Bosons with frustrated hopping on the kagome bilayer at filling 2/3

Each site of the infinite kagome bilayer (one layer directly above the other) holds any number of bosons, n = b†b. A site has 4 in-plane bonds and 1 interlayer bond.
H = Σ_in-plane K_ij + 3 Σ_interlayer K_ij + Σ u_i, with K_ij = b_i†b_j + h.c. and u = 8n(n − 1).
Bound e, the lowest energy per site at mean density ⟨n⟩ = 2/3.

Bounds and percentage ranges are rounded outwards (lower ends down, upper ends up). Gaps and other percentages come from the printed numbers.

Anderson's bound writes H as a sum of overlapping cluster Hamiltonians h, each at least its lowest level. A chemical potential handles the density: replacing u by v = u + 1.12n shifts e by 56/75. Each h conserves N = Σ n, so small N can be diagonalized (levels at or near the minimum are rounded down, to certified floors). For the tail of large N, h is bounded by a sum of one-site floors, since ±K_ij ≤ n_i + n_j.
An in-plane bond has h = K₁₂ + (1/7)(v₁ + v₂). On |0, 2⟩, |1, 1⟩, |2, 0⟩ it is [456/175, √2, 0; √2, 0.32, √2; 0, √2, 456/175]. For N = 0…2 the lowest levels are 0, −0.8401, −0.8407. For whole n the floor is (8/7)n² − (347/175)n ≥ n − 1.84 on each end, so h ≥ N − 3.68, which is at least −0.68 from N = 3 on.
An interlayer bond has 3 times the h of an in-plane bond.
So e ≥ −56/75 + 2 × (−0.8407) + 1/2 × (−2.5221) ≥ −3.690.

For the star of bonds around a site, let h be 0.55u + 0.61n at the centre, plus the mean of 0.25u + 0.72n + 2K over its 4 in-plane neighbours, plus 0.2u + 0.45n + 1.5K for its interlayer neighbour. For N = 0…7 the lowest levels are 0, −1.324, −1.778, −1.972, −1.9812, −1.808, −1.409, −0.739, and none is below 0.157 from there to N = 10. For whole n the floor is 4.4n² − 7.29n ≥ n − 3.89 on the centre, 0.5n² − 0.82n ≥ n − 1.64 on each of 4 tips and 1.6n² − 2.65n ≥ n − 2.05 on one tip, so h ≥ N − 12.5, which is at least −1.5 from N = 11 on. The stars add up to H with u replaced by u + 1.78n, so e ≥ −89/75 − 1.9812 ≥ −3.168.

Trial states bound e from above. The best Gutzwiller product of one-site states that was found has probabilities P(0), P(1), … ≈ 0.373, 0.587, 0.039, 0.001, <0.001, … with |⟨b⟩| = 0.69; its phases are optimized over a 6-site cell. From its unrounded amplitudes, on-site energy 0.6467 and hopping −2.3785 give e ≤ −1.731. Products of clusters of 2 sites, holding all the interlayer bonds, give −1.920. Those of 4 sites, holding 1/4 of the in-plane bonds and all the interlayer bonds, give −1.941.

In the table, a cluster's bonds first have equal weights within a class, each with its share of its ends. Then each u, n and bond gets its own weight. The chemical potential is optimized for every entry. Sectors up to the listed N (lower for a row's smaller clusters) are certified one by one. A star's rim is the bonds among its tips. An asterisk means that the tail's floor is reached, so a higher N could do better. Gaps from the reweighted bounds to −1.941 are relative to T = 2.48, the size of the hopping energy in the cluster product.
clusters | sites | N ≤ | states in the largest sector | e ≥ (equal) | e ≥ (reweighted) | gap | seconds
bonds | 2, 2 | 24 | 25 | −3.688 | −3.688 | 70% | 0.4
pairs of adjacent bonds of one class + interlayer bonds | 3, 2 | 5 | 21 | −3.622 | −3.614 | 67% | 0.1
triangles + interlayer bonds | 3, 2 | 5 | 21 | −2.473 | −2.435 | 20% | 0.1
4-rings | 4 | 7 | 120 | −3.301 | −3.301 | 55% | 0.1
stars | 6 | 11 | 4368 | −3.173 | −3.168 | 49% | 50
stars with their rims | 6 | 11 | 4368 | −2.301 | −2.238* | 12% | 43

For the stars with their rims, leaving the weights of n, of u or of the bonds unoptimized gives −2.266, −2.277 or −2.278. With all weights free, also making equivalent sites agree on every P(n) up to n = 4 gives −2.231. Thus −2.231 ≤ e ≤ −1.941, and the Gutzwiller bound is too high by 8.4% to 21% of T.

With the hopping scaled by s, using reweighted triangles + interlayer bonds:
s | e ≥ | Gutzwiller e ≤ | its largest |⟨b⟩|
1/4 | −0.479 | −0.309 | 0.53
1/2 | −1.064 | −0.696 | 0.59
3/4 | −1.724 | −1.172 | 0.65
5/4 | −3.179 | −2.355 | 0.72
3/2 | −3.944 | −3.023 | 0.74
2 | −5.516 | −4.449 | 0.77
As e is concave in s, the true hopping energy at s = 1 is at least (−5.516 + 1.941)/1 = −3.575 and at most (−1.941 + 0.479)/0.75 < −1.949.